A lower bound worked in full for HSiNH with its H1–N–Si–H2 dihedral at 120°, (3e, 3o)

The model geometry is planar Cs, with these bond lengths in Å: Si–N 1.61; N–H1 1.01; Si–H2 1.52. Angles: H1–N–Si 135°, H2–Si–N 110°. Dihedral: H1–N–Si–H2 180°. From there the two halves turn rigidly about Si–N, until the dihedral H1–N–Si–H2 is 120°. H is the Coulomb Hamiltonian of 3 electrons in the 3 natural orbitals of a doublet CASSCF/def2-SVP solution, with 10 inner orbitals kept full.

Orbitals (main atomic weights):
1: π(Si–N); Si 3p 40%, N 2p 30%
2: mixed; N 2p 58%, Si 3p 20%
3: π*(Si–N); Si 3p 67%, N 2p 16%, non-valence 11%

With E_pq = Σ_σ a†_pσ a_qσ, and leaving out the constant energy of the nuclei and inner orbitals, H = Σ h_pq E_pq + ½ Σ (pq|rs)(E_pq E_rs − δ_qr E_ps). The integrals below, rounded to whole millihartrees (mEh), define this finite model, whose lower bounds say nothing about the continuum. Those not related to them by permutation symmetry are zero.
h₁₁ = −1079, h₂₂ = −966, h₃₃ = −749, h₁₂ = 79, h₁₃ = −4, h₂₃ = 49
(11|11) = 378, (22|22) = 408, (33|33) = 382, (11|22) = 357, (11|33) = 365, (22|33) = 349
(12|12) = 108, (13|13) = 68, (23|23) = 68
(11|12) = −13, (11|13) = −13, (11|23) = −28, (12|13) = −29, (12|22) = −69, (12|23) = 72, (12|33) = −10, (13|22) = 46, (13|23) = −9, (13|33) = −11, (22|23) = −57, (23|33) = −20

Enclose its lowest doublet energy E by a trial state and a certificate short enough to check.

Energy bounds are rounded outwards (lower ones down, upper ones up), and floors on eigenvalues and the certificate's constant are rounded down. Gaps come from the printed energies.

The determinant Φ with occupations |210⟩ has E₀ = 2h₁₁ + h₂₂ + (11|11) + 2(11|22) − (12|12) = −2140. These orthogonal functions have its spin:
E₂₁E₃₂Φ, with squared norm 2 and coupling to Φ −h₁₃ − (11|13) + 2(12|23) − (13|22) = 115
E₃₁²Φ/2, with coupling to Φ (13|13) = 68, lies −2h₁₁ + 2h₃₃ − (11|11) + (33|33) − 2(11|22) + 2(22|33) + (12|12) − (23|23) = 688 above it
E₂₁E₃₁Φ, with coupling to Φ (12|13) = −29
On Φ and these, H − E₀ has the lower triangle [0; 115, 914; 68, −103, 688; −29, −9, −28, 497]. The coefficients 1, −0.13, −0.11, 0.05 give E ≤ −2140 − 25.2669/1.0484 ≤ −2164.10. Full CI, which is numerically exact, gives E ≤ −2168.071, so the correlation energy E₀ − E is 28.071 mEh.

On 3 electrons, H is a sum over pairs of K = (h + h′)/2 + v, where h and h′ act on the pair's two electrons and v is their repulsion. A doublet has on average 1.5 singlet and 1.5 triplet pairs. Each costs at least K's lowest eigenvalue for its spin (the D condition). The normalized pair 11 has 2×(−1079)/2 + 378 = −701.0, and 12 has (−1079 − 966)/2 + 357 ± 108. Here are K's blocks, as rounded lower triangles, each with a floor on its eigenvalues that was proved by exact elimination.
Singlet 11, 12, 13, 22, 23, 33: [−701.0; 37.5, −557.5; −21.2, −32.5, −481.0; 108.0, −41.7, 101.8, −558.0; −41.0, 116.0, 20.5, −46.0, −440.5; 68.0, −12.7, −18.4, 68.0, 6.4, −367.0] ≥ −788.8
Triplet 12, 13, 23: [−773.5; 25.5, −617.0; 28.0, 38.5, −576.5] ≥ −780.0
So E ≥ −1.5×788.8 − 1.5×780.0 = −2353.2, a gap of 660% of the correlation energy.

Holes give the Q condition. The full shell has the Fock elements F₁₁ = −1079 + 378 + 2×357 − 108 + 2×365 − 68 = 567, F₂₂ = −966 + 408 + 2×357 − 108 + 2×349 − 68 = 678, F₃₃ = −749 + 382 + 2×365 − 68 + 2×349 − 68 = 925, F₁₂ = −14, F₁₃ = −8 and F₂₃ = −55, and the energy tr(h + F) = −624. Its 3 holes have −F for h and the same repulsion, and form 1.5 singlet and 1.5 triplet pairs.
Singlet 11, 12, 13, 22, 23, 33: [−189.0; −8.5, −157.5; −12.7, −29.5, −313.0; 108.0, −87.7, 101.8, −270.0; −41.0, 122.0, −12.0, −41.7, −384.5; 68.0, −12.7, −9.9, 68.0, 10.6, −543.0] ≥ −570.6
Triplet 12, 13, 23: [−373.5; 28.5, −449.0; 22.0, 6.0, −520.5] ≥ −523.8
So E ≥ −624 − 1.5×570.6 − 1.5×523.8 = −2265.6, a gap of 347%.

Subtracting squares first does better. Let γ_pq = ⟨E_pq⟩ and Γ_pq,rs = Σ_στ ⟨a†_pσ a†_qτ a_sτ a_rσ⟩ = Γ_qp,sr = Γ_rs,pq in a real state, so that ⟨H⟩ = Σ h_pq γ_pq + ½ Σ (pr|qs) Γ_pq,rs. ‖B‖² is ⟨B†B⟩ summed over any spin components, and P†_pq = a†_p↑a†_q↓ + a†_q↑a†_p↓ (one term if p = q).
s₁ = ‖P†₁₂ − 0.7P†₂₂ + 0.24P†₂₃‖² = 2.6052 − γ₁₁ − 1.5476γ₂₂ − 0.0576γ₃₃ + 1.4γ₁₂ − 0.48γ₁₃ + 0.336γ₂₃ + Γ₁₂,₁₂ + Γ₁₂,₂₁ + 0.245Γ₂₂,₂₂ + 0.0576Γ₂₃,₂₃ + 0.0576Γ₂₃,₃₂ − 1.4Γ₁₂,₂₂ + 0.48Γ₁₂,₂₃ + 0.48Γ₁₂,₃₂ − 0.336Γ₂₂,₂₃
s₂ = ‖P†₁₁ + 0.35P†₂₂ + 0.16P†₃₃ − 0.06P†₂₃‖² = 1.1553 − γ₁₁ − 0.1261γ₂₂ − 0.0292γ₃₃ + 0.0612γ₂₃ + 0.5Γ₁₁,₁₁ + 0.06125Γ₂₂,₂₂ + 0.0036Γ₂₃,₂₃ + 0.0036Γ₂₃,₃₂ + 0.0128Γ₃₃,₃₃ + 0.35Γ₁₁,₂₂ − 0.12Γ₁₁,₂₃ + 0.16Γ₁₁,₃₃ − 0.042Γ₂₂,₂₃ + 0.056Γ₂₂,₃₃ − 0.0192Γ₂₃,₃₃
s₃ = ‖P†₁₂ − 0.35P†₁₃ + 0.27P†₂₃‖² = 2.3908 − 1.1225γ₁₁ − 1.0729γ₂₂ − 0.1954γ₃₃ + 0.189γ₁₂ − 0.54γ₁₃ + 0.7γ₂₃ + Γ₁₂,₁₂ + Γ₁₂,₂₁ + 0.1225Γ₁₃,₁₃ + 0.1225Γ₁₃,₃₁ + 0.0729Γ₂₃,₂₃ + 0.0729Γ₂₃,₃₂ − 0.7Γ₁₂,₁₃ + 0.54Γ₁₂,₂₃ − 0.7Γ₁₂,₃₁ + 0.54Γ₁₂,₃₂ − 0.189Γ₁₃,₂₃ − 0.189Γ₁₃,₃₂
s₄ = ‖E₂₃ + 0.25E₂₁ + 0.21E₃₃‖² = 0.0625γ₁₁ + 1.0441γ₃₃ + 0.5γ₁₃ + 0.0625Γ₁₂,₂₁ + Γ₂₃,₃₂ + 0.0441Γ₃₃,₃₃ + 0.5Γ₁₂,₂₃ + 0.105Γ₁₃,₂₃ + 0.42Γ₂₃,₃₃
s₅ = ‖P†₂₂ − 0.34P†₁₁ − 0.05P†₃₃ + 0.04P†₂₃‖² = 1.1213 − 0.1156γ₁₁ − 1.0016γ₂₂ − 0.0041γ₃₃ − 0.076γ₂₃ + 0.0578Γ₁₁,₁₁ + 0.5Γ₂₂,₂₂ + 0.0016Γ₂₃,₂₃ + 0.0016Γ₂₃,₃₂ + 0.00125Γ₃₃,₃₃ − 0.34Γ₁₁,₂₂ − 0.0272Γ₁₁,₂₃ + 0.017Γ₁₁,₃₃ + 0.08Γ₂₂,₂₃ − 0.05Γ₂₂,₃₃ − 0.004Γ₂₃,₃₃
s₆ = ‖P†₂₂ + 0.66P†₁₂ + 0.18P†₂₃‖² = 1.936 − 0.4356γ₁₁ − 1.468γ₂₂ − 0.0324γ₃₃ − 1.32γ₁₂ − 0.2376γ₁₃ − 0.36γ₂₃ + 0.4356Γ₁₂,₁₂ + 0.4356Γ₁₂,₂₁ + 0.5Γ₂₂,₂₂ + 0.0324Γ₂₃,₂₃ + 0.0324Γ₂₃,₃₂ + 1.32Γ₁₂,₂₂ + 0.2376Γ₁₂,₂₃ + 0.2376Γ₁₂,₃₂ + 0.36Γ₂₂,₂₃

In ⟨H⟩ − 76.6s₁ − 287s₂ − 85.4s₃ − 54.4s₄ − 12s₅ − 3.8s₆, these coefficients change:
constant: −2.6052×76.6 − 1.1553×287 − 2.3908×85.4 − 1.1213×12 − 1.936×3.8 ≥ −756.12
γ₁₁: −1079 + 76.6 + 287 + 1.1225×85.4 − 0.0625×54.4 + 0.1156×12 + 0.4356×3.8 ≈ −619.9
γ₂₂: −966 + 1.5476×76.6 + 0.1261×287 + 1.0729×85.4 + 1.0016×12 + 1.468×3.8 ≈ −702.04
γ₃₃: −749 + 0.0576×76.6 + 0.0292×287 + 0.1954×85.4 − 1.0441×54.4 + 0.0041×12 + 0.0324×3.8 ≈ −776.15
γ₁₂: 158 − 1.4×76.6 − 0.189×85.4 + 1.32×3.8 ≈ 39.64
γ₁₃: −8 + 0.48×76.6 + 0.54×85.4 − 0.5×54.4 + 0.2376×3.8 ≈ 48.59
γ₂₃: 98 − 0.336×76.6 − 0.0612×287 − 0.7×85.4 + 0.076×12 + 0.36×3.8 ≈ −2.8
Γ₁₁,₁₁: 189 − 0.5×287 − 0.0578×12 ≈ 44.81
Γ₁₂,₁₂: 357 − 76.6 − 85.4 − 0.4356×3.8 ≈ 193.34
Γ₁₂,₂₁: 108 − 76.6 − 85.4 − 0.0625×54.4 − 0.4356×3.8 ≈ −59.06
Γ₁₃,₁₃: 365 − 0.1225×85.4 ≈ 354.54
Γ₁₃,₃₁: 68 − 0.1225×85.4 ≈ 57.54
Γ₂₂,₂₂: 204 − 0.245×76.6 − 0.06125×287 − 0.5×12 − 0.5×3.8 ≈ 159.75
Γ₂₃,₂₃: 349 − 0.0576×76.6 − 0.0036×287 − 0.0729×85.4 − 0.0016×12 − 0.0324×3.8 ≈ 337.19
Γ₂₃,₃₂: 68 − 0.0576×76.6 − 0.0036×287 − 0.0729×85.4 − 54.4 − 0.0016×12 − 0.0324×3.8 ≈ 1.79
Γ₃₃,₃₃: 191 − 0.0128×287 − 0.0441×54.4 − 0.00125×12 ≈ 184.91
Γ₁₁,₂₂: 108 − 0.35×287 + 0.34×12 = 11.63
Γ₁₁,₂₃: −58 + 0.12×287 + 0.0272×12 ≈ −23.23
Γ₁₁,₃₃: 68 − 0.16×287 − 0.017×12 ≈ 21.88
Γ₁₂,₁₃: −56 + 0.7×85.4 = 3.78
Γ₁₂,₂₂: −138 + 1.4×76.6 − 1.32×3.8 ≈ −35.78
Γ₁₂,₂₃: 144 − 0.48×76.6 − 0.54×85.4 − 0.5×54.4 − 0.2376×3.8 ≈ 33.01
Γ₁₂,₃₁: −58 + 0.7×85.4 = 1.78
Γ₁₂,₃₂: 92 − 0.48×76.6 − 0.54×85.4 − 0.2376×3.8 ≈ 8.21
Γ₁₃,₂₃: −20 + 0.189×85.4 − 0.105×54.4 ≈ −9.57
Γ₁₃,₃₂: −18 + 0.189×85.4 ≈ −1.86
Γ₂₂,₂₃: −114 + 0.336×76.6 + 0.042×287 − 0.08×12 − 0.36×3.8 ≈ −78.54
Γ₂₂,₃₃: 68 − 0.056×287 + 0.05×12 ≈ 52.53
Γ₂₃,₃₃: −40 + 0.0192×287 − 0.42×54.4 + 0.004×12 ≈ −57.29
Sharing each, unrounded, among its equal moments gives new integrals, and a new K.
Singlet 11, 12, 13, 22, 23, 33: [−530.28; −4.37, −526.68; −1.21, 2.08, −285.94; 11.63, −11.28, 101.82, −382.53; −16.43, 32.76, 4.19, −56.52, −400.12; 21.88, −12.73, 1.62, 52.53, −41.50, −406.32] ≥ −534.82
Triplet 12, 13, 23: [−408.57; 0.30, −401.02; 0.25, 6.05, −403.69] ≥ −408.59
So E ≥ −756.12 − 1.5×534.82 − 1.5×408.59 ≥ −2171.24, a gap of 11%, and with the short trial state −2171.24 ≤ E ≤ −2164.10.

What each square buys, with the weights optimized afresh each time:
square | E ≥ with those up to it | E ≥ with all but it
s₁ | −2259.5 | −2227.2
s₂ | −2225.9 | −2235.9
s₃ | −2180.7 | −2198.4
s₄ | −2171.9 | −2180.7
s₅ | −2171.4 | −2171.7
s₆ | −2171.2 | −2171.4

A semidefinite program over all squares of aa, a†a† and a†a (DQG) certifies −2169.536 (a gap of 5.2%, in 0.01 s). Adding T1 and T2′, the sums of two squares of cubic operators whose three-electron terms cancel, gives −2168.072 (exact but for rounding).